Weighted clusters for the spin-1 XXZ model with single-ion anisotropy on the checkerboard lattice, J = (1, −0.5), Δ = 2, D = 4

Spins 1 sit on the infinite checkerboard lattice (a square lattice with both diagonals in every other square). Its 2D cell has two sites (A1, A2), and A2(1,0) is A2 shifted by (1,0) cells. Each cell's six bonds form two symmetry classes:
class 1, J₁ = 1: A1–A2, A1–A2(1,0), A1–A2(0,1), A1–A2(1,1) (making a connected net)
class 2, J₂ = −0.5: A1–A1(0,1), A2–A2(1,0) (making chains)
H = Σ J (SˣᵢSˣⱼ + SʸᵢSʸⱼ + Δ SᶻᵢSᶻⱼ) + D Σ (Sᶻᵢ)² counts each bond once, with Δ = 2, D = 4 and ħ = 1. Bound the ground-state energy per site, e.

Bounds are rounded outwards (lower ones down, upper ones up), and the levels in the term-by-term sum down. Gaps and percentages come from the printed numbers.

Let t₁, t₂ be the means of ⟨SˣSˣ + SʸSʸ⟩ over each class, z₁, z₂ those of ⟨SᶻSᶻ⟩ over each class and q that of ⟨(Sᶻ)²⟩ over the sites. Then e = 2t₁ − 0.5 t₂ + 4z₁ − z₂ + 4q. One bond splits by its total Sᶻ, with levels −1 ± √3, −2, −1, 1, 2 in class 1; 0.5 ± √0.75, 1, 0.5, −0.5, −1 in class 2. (Sᶻ)² is 0 or 1. Term by term, e ≥ −2 × 2.7321 − 1 = −6.4642.

Any state bounds e from above. These repeat a unit along the given cell vectors, perhaps with commuting or disjoint gates on top, so that interval arithmetic can evaluate them on the infinite lattice.
optimized unit | repeated by | e ≤
four unentangled spins | (1,1) (1,−1) | −1 + 10⁻⁶
one 8-site cluster | (2,0) (1,−2) | −1.1403
two 9-site clusters joined by six 3-site gates | (4,−1) (1,2) | −1.2079

For Anderson's cluster bound, spread one cell's total couplings, 4 for t₁, −1 for t₂, 8 for z₁, −2 for z₂ and 8 for q, over the matching terms in a cluster, to make an operator W. Averaged over its symmetry copies, ⟨W⟩ = 2e in the ground state, so e ≥ λ/2 for its lowest eigenvalue λ. The weights can be tuned, and other terms added with weights that cancel over equivalent places, since neither changes that average. These are five of 26 clusters tried with tuned weights, each the best trade-off of bound and simplicity in its size range, except III, picked as a weaker contrast:
I, a tetrahedron: A1, A2, A1(0,−1), A2(1,0)
II, A1 with four of its six neighbours: A1, A2, A2(1,0), A2(0,1), A2(1,1)
III, a class-2 bond with four of its eight neighbours: A1, A1(0,1), A2(0,1), A2(1,1), A1(0,−1), A1(0,2)
IV, A1 with its six neighbours: A1, A1(0,1), A1(0,−1), A2, A2(1,0), A2(0,1), A2(1,1)
V, A1 with its six neighbours and two further sites: A1, A2, A2(1,0), A1(0,−1), A2(0,1), A2(1,1), A1(0,1), A1(−1,0), A1(−1,−1)

The table has certified lower bounds on e, with the number of free weights in brackets. The gap is from a row's best bound to the best trial state's energy, relative to 3.8746, that state's depth below the infinite-temperature energy 8/3.
cluster | sites | bonds by class | equal weights | tuned weights | added pair terms | added three-site terms | gap | seconds
I | 4 | 4+2 | −2.1239 | none free | none free | none free | 24% | 0.1
II | 5 | 4+2 | −1.7685 | −1.5342 (1) | none free | none free | 8.4% | 0.4
III | 6 | 4+4 | −2.6467 | −1.7130 (6) | −1.7006 (8) | −1.6963 (15) | 13% | 2
IV | 7 | 8+4 | −1.7444 | −1.4915 (6) | −1.4913 (8) | −1.4894 (20) | 7.3% | 2
V | 9 | 11+5 | −1.6533 | −1.4296 (36) | −1.3842 (92) | not run | 4.6% | 75
On V, tuned weights close 50% of the gap from −1.6533 and added pair terms 10%. The 5 sites of II beat the 6 of III by 0.1621.

Number the sites of IV from 1 to 7. Each row's terms share its weight evenly.
for | terms | equal weight | mean in a ground state of that W | tuned weight
t₁ | 1–4, 1–5, 1–6, 1–7 | 2 | −0.936 | 3.94
t₁ | 2–6, 2–7, 3–4, 3–5 | 2 | −1.079 | 0.06
t₂ | 1–2, 1–3 | −0.5 | 0.704 | −1.64
t₂ | 4–5, 6–7 | −0.5 | 0.803 | 0.64
z₁ | 1–4, 1–5, 1–6, 1–7 | 4 | −0.204 | 8.03
z₁ | 2–6, 2–7, 3–4, 3–5 | 4 | −0.247 | −0.03
z₂ | 1–2, 1–3 | −1 | 0.147 | −2.73
z₂ | 4–5, 6–7 | −1 | 0.081 | 0.73
q | 1 | 8/7 | 0.520 | 5.12
q | 2, 3 | 16/7 | 0.430 | 1.05
q | 4, 5, 6, 7 | 32/7 | 0.383 | 1.83
Equal weights let q be 0.383 on site 4 but 0.520 on the equivalent site 1. Tuning gives these two terms the weights 0.46 and 5.1, and both means become 0.498 in a mixture of the tuned W's lowest states. For total Sᶻ = 0, 1, 2, 3, 4, W's lowest levels are −2.9827, −2.9833, −2.7166, −2.1640, −1.0461, and no other sector goes below the least of them. With these rounded weights, interval Cholesky factorization proves W ≥ −2.9834, so e ≥ −1.4917. The table's −1.4915 comes from a separate certificate, with the weights tuned to seven decimals.

The best lower bound is the table's entry for V with added pair terms, whose certificate isn't printed. So −1.3842 ≤ e ≤ −1.2079, which is 0.2079 to 0.3842 below the unentangled state's −1. Diagonalizing 10 sites with periods (2,−1) (1,2) gives an uncertified −1.4150, which the lower bound rules out for the infinite lattice.
uncertified mean | optimum of cluster V | best trial state | difference × coefficient in e
t₁ | −0.8317 | −0.9330 | −0.2026
t₂ | 0.6711 | 0.7918 | −0.0604
z₁ | −0.2855 | −0.0828 | 0.8108
z₂ | 0.2238 | 0.0189 | 0.2049
q | 0.4951 | 0.3510 | −0.5764
The last column adds up to 0.1763, which is cluster V's gap.

Retuning cluster IV, without added terms, at other values of D gives these bounds, beside some of its uncertified means:
D | e ≥ | q
1 | −4.1555 | 0.97
2 | −3.1887 | 0.96
3 | −2.2497 | 0.91
5 | −1.1410 | 0.29
6 | −0.8899 | 0.22
8 | −0.5655 | 0.12
Used as a trial state at another D, the original ground state has energy e + (q)(D − 4), which can't be below that row's bound. Since e ≤ −1.2079, D = 8 gives q ≥ (−0.5655 + 1.2079)/4 ≥ 0.160 and D = 1 gives q ≤ (−4.1555 + 1.2079)/(−3) ≤ 0.983.